Ising network of five spins with a mode that stretches two bonds

With Pauli matrices X, Y, Z, and no cut-off on the quanta, whose energy is the unit,
H = h + a†a + gV(a + a†), g = 1,
h = X₁ + X₂ + X₃ + X₄ + X₅ − 0.25(Z₁Z₂ + Z₁Z₄ + Z₂Z₃ + Z₂Z₅ + Z₃Z₄ + Z₃Z₅ + Z₄Z₅),
V = Z₂Z₃ + Z₄Z₅.
Enclose the lowest energy E.

Bounds are rounded outwards (lower ones down, upper ones up). Gaps come from the printed numbers.

h has the lowest level −5.127. With |A|² = A†A, dropping |a + gV|² leaves h − V² ≥ −7.739, where
V² = 2 + 2Z₂Z₃Z₄Z₅.
The bound ignores the commutators
C = [h, V] = −2i(Y₂Z₃ + Z₂Y₃ + Y₄Z₅ + Z₄Y₅),
D = [V, C] = −4(X₂ + X₃ + X₄ + X₅),
C†C = 16 + 8(X₂X₃ + X₄X₅) + 8(Y₂Z₃Y₄Z₅ + Y₂Z₃Z₄Y₅ + Z₂Y₃Y₄Z₅ + Z₂Y₃Z₄Y₅).

Eigenstates have ⟨[H, Va]⟩ = ⟨(C − V)a − gV²⟩ = 0. Adding cg times this and its adjoint turns the square into |a + g(1 − c)V − gcC|², and leaves h − g²[(1 + c²)V² − c(1 − c)D + c²C†C]. Its lowest level, a lower bound on E for any c, is at least −7.413 at c = 0.03, −7.247 at 0.05, −7.034 at 0.1, −7.238 at 0.15 and −8.071 at 0.2 (near the best of eleven values tried, 10 ms in all). For c = 0.1 the operator is
h − 1.01V² + 0.09D − 0.01C†C = −2.18 + X₁ + 0.64(X₂ + X₃ + X₄ + X₅) − 0.25(Z₁Z₂ + Z₁Z₄ + Z₂Z₃ + Z₂Z₅ + Z₃Z₄ + Z₃Z₅ + Z₄Z₅) − 0.08(X₂X₃ + X₄X₅) − 0.08(Y₂Z₃Y₄Z₅ + Y₂Z₃Z₄Y₅ + Z₂Y₃Y₄Z₅ + Z₂Y₃Z₄Y₅) − 2.02Z₂Z₃Z₄Z₅.

The adiabatic bound works with the coordinate q = (a + a†)/2 instead. The zero-point energy of an oscillator of frequency κ gives a†a ≥ (1 − κ²)q² − (1 − κ)/2, and what is left can be minimized at each q. The lowest level of h + 2qV is concave in q, so it lies above its chords, and its slope is at most 4 in size. At q = −2.4, −2, …, 2.4 it is at least −12.406, −10.892, −9.417, −8.009, −6.727, −5.696, −5.127, −5.207, −5.88, −6.934, −8.199, −9.58, −11.029. With κ = 0.05 the worst piece is −3.517 + 3.6875q + 0.9975q² − 0.475, at q ≈ −1.848, so E ≥ −7.400. A finer and wider grid gives −7.394 at κ = 0.05, and a coherent state at q = −1.9 gives E ≤ −6.908.

Ritz gives −5.629 with 1 quantum, −6.012 with 2, −6.559 with 4, −6.916 with 8 and −6.9479536 with 16. From below, E ≥ x if every 32×32 pivot Fₙ = h + n − x − (n + 1)g²VFₙ₊₁⁻¹V is positive, where a completed square shows Fₙ ≥ n/2 for large n. With that and Ritz at 32 quanta, E is in [−6.9479568, −6.9479567] (80 ms). Relative to the shift from h's level (≈ 1.82) the gaps are 43% (square), 4.7% (commutator) and 25% (adiabatic).

uncertified means | h | V² | D | C†C
lowest level at c = 0 | −4.67 | 3.07 | 12.40 | 17.61
at c = 0.1 | −3.85 | 3.58 | 7.07 | 20.45
Ritz state, with ⟨a†a⟩ ≈ 3.3 | −3.55 | 3.67 | 5.61 | 24.38

As g varies, with the lower bounds on the left:
g | square | commutator (c) | adiabatic (κ) | E | coherent state
0.25 | −5.260 | −5.183 (0.15) | −5.247 (0.85) | [−5.161, −5.160] | −5.134
0.5 | −5.685 | −5.374 (0.15) | −5.478 (0.55) | [−5.290, −5.289] | −5.180
0.75 | −6.476 | −5.839 (0.15) | −6.048 (0.15) | [−5.707, −5.706] | −5.592
1 | −7.739 | −7.034 (0.1) | −7.394 (0.05) | [−6.948, −6.947] | −6.908
1.5 | −12.023 | −11.638 (0.05) | −12.098 (0.05) | [−11.608, −11.607] | −11.599
2 | −18.700 | −18.516 (0.03) | −18.997 (0) | [−18.499, −18.498] | −18.496